The best order of 6 unequal line charges in a linear harmonic trap

6 classical particles move on the x axis: 2 of kind A (charge q = 1, trap energy 0.5x²), 2 of kind B (charge q = 1, trap energy 1.5x²), 1 of kind C (charge q = 3, trap energy 1.5x²) and 1 of kind D (charge q = 4, trap energy x²). A pair at distance r adds −qq′ ln r. Find the order in the ground state, and enclose its energy E₀.

Bounds, including the cost of other orders, are rounded outwards (lower ones down, upper ones up), and the closest rival's energy down and its slack up. Percentages come from the printed bounds.

Clusters first. Write each trap energy as kx²/2. The k total 13, so Lagrange's identity bounds the trap energy below by Σ_pairs kk′r²/26, and each pair can be minimized alone.
pair | number | energy | best r | minimum
AA | 1 | (1/26)r² − ln r | 3.606 | −0.7825
AB | 4 | (3/26)r² − ln r | 2.082 | −0.2332
AC | 2 | (3/26)r² − 3 ln r | 3.606 | −2.3474
AD | 2 | (1/13)r² − 4 ln r | 5.099 | −4.5162
BB | 1 | (9/26)r² − ln r | 1.202 | 0.3161
BC | 2 | (9/26)r² − 3 ln r | 2.082 | −0.6995
BD | 2 | (3/13)r² − 4 ln r | 2.944 | −2.3190
CD | 1 | (3/13)r² − 12 ln r | 5.099 | −13.5486
So E₀ ≥ −34.72. The sum of a triple's three such pair energies has the minimum (certified as below) ABA −1.235 (×2), ACA −4.922 (×1), AAD −9.266 (×1), ABB −0.006 (×2), ABC −3.249 (×4), ABD −7.068 (×4), ACD −19.427 (×2), BBC −0.736 (×1), BBD −4.066 (×1), CBD −16.566 (×2). Each pair lies in 4 triples, and dividing the total by 4 gives E₀ ≥ −33.69. The 15 clusters of 4, divided by 6, give −32.04. The 6 clusters of 5, divided by 4, give −30.44.

In a fixed order each pair energy is convex in x′ − x, so it lies above its tangent at trial positions, a constant force qq′/r. The particles then decouple. With G the net force on one from the others, minimizing kx²/2 − Gx gives E ≥ E_trial − Σ (kx − G)²/(2k) for that whole order. Take ACBBAD at −3.3, −1.7, −0.3, 0.3, 1.2, 3.5. For each later particle, a row gives the distance, the pair energy and the force on that particle.
A₁ | 1.6, −1.41, 1.875 | 3, −1.0986, 0.333 | 3.6, −1.2809, 0.278 | 4.5, −1.5041, 0.222 | 6.8, −7.6677, 0.588
C₂ | 1.4, −1.0094, 2.143 | 2, −2.0794, 1.5 | 2.9, −3.1941, 1.034 | 5.2, −19.7839, 2.308
B₃ | 0.6, 0.5108, 1.667 | 1.5, −0.4055, 0.667 | 3.8, −5.34, 1.053
B₄ | 0.9, 0.1054, 1.111 | 3.2, −4.6526, 1.25
A₅ | 2.3, −3.3316, 1.739
particle | G | kx | slack
A₁ | −3.296 | −3.3 | 8.0×10⁻⁶
C₂ | −5.11 | −5.1 | 1.7×10⁻⁵
B₃ | −0.911 | −0.9 | 2.0×10⁻⁵
B₄ | 1.084 | 0.9 | 0.0056
A₅ | 1.295 | 1.2 | 0.0045
D₆ | 6.938 | 7 | 0.00096
The rows' pair energies sum to −12.9613 − 26.0668 − 5.2347 − 4.5472 − 3.3316, and the trap adds 23.0200. The minimum for ACBBAD is therefore in [−29.133, −29.121].

trial for ACBBAD | lower | upper | gap/(Σ_pairs qq′)
equal spacing 1.4 from −3.5, matched to the equilibrium | −33.9 | −26.2 | 17%
equilibrium rounded to 0.1 | −29.133 | −29.121 | 0.026%
equilibrium rounded to 0.01 | −29.12680 | −29.12641 | 0.00085%
equilibrium rounded to 0.001 | −29.1265619 | −29.1265574 | 9.8×10⁻⁶%
Here Σ_pairs qq′ = 46. Measured from the final upper bound, the cluster bounds leave 12%, 9.9%, 6.3% and 2.9%.

The closest rival, CABBAD, taken at −2.5, −1.1, −0.3, 0.3, 1.2, 3.5, has the unbalanced forces 0.111, −0.026, 0.128, 0.191, 0.084, −0.089, so it can't go below its energy less its slack, −28.834 − 0.017 = −28.851. Certifying all 90 orders (up to reflection) at their equilibria, in interval arithmetic, took 0.2 s. The table has the lowest 14 and the highest two.
rank | order | spacings | E, at least
1 | ACBBAD | 1.60, 1.41, 0.62, 0.90, 2.26 | −29.1265590
2 | CABBAD | 1.39, 0.82, 0.61, 0.90, 2.25 | −28.844
3 | AACBBD | 0.95, 1.38, 1.22, 0.63, 2.62 | −28.534
4 | ACABBD | 1.57, 1.27, 0.68, 0.62, 2.60 | −28.361
5 | CBBAAD | 1.65, 0.60, 0.69, 0.79, 2.20 | −28.332
6 | ACBABD | 1.59, 1.40, 0.62, 0.55, 2.58 | −28.211
7 | CBABAD | 1.63, 0.55, 0.60, 0.90, 2.24 | −28.10
8 | CAABBD | 1.34, 0.73, 0.66, 0.61, 2.60 | −28.05
9 | CABABD | 1.38, 0.81, 0.61, 0.55, 2.57 | −27.93
10 | AABBCD | 1.01, 1.17, 0.61, 1.10, 2.91 | −27.39
11 | CBAABD | 1.62, 0.53, 0.63, 0.53, 2.56 | −27.11
12 | AABCBD | 0.99, 1.18, 0.92, 1.02, 2.64 | −26.77
13 | ABCBAD | 1.52, 0.83, 1.10, 0.94, 2.26 | −25.76
14 | ABABCD | 1.47, 0.44, 0.72, 1.12, 2.90 | −25.36
89 | BACDAB | 0.34, 1.00, 1.96, 1.07, 0.32 | −7.34
90 | BAADCB | 0.32, 0.54, 1.22, 1.85, 0.68 | −6.72
The first equilibrium's energy is at most −29.1265589. So −29.1265590 ≤ E₀ ≤ −29.1265589, and the ground state is ACBBAD. Any inequivalent order costs at least 0.28 more, about 0.61% of Σ_pairs qq′.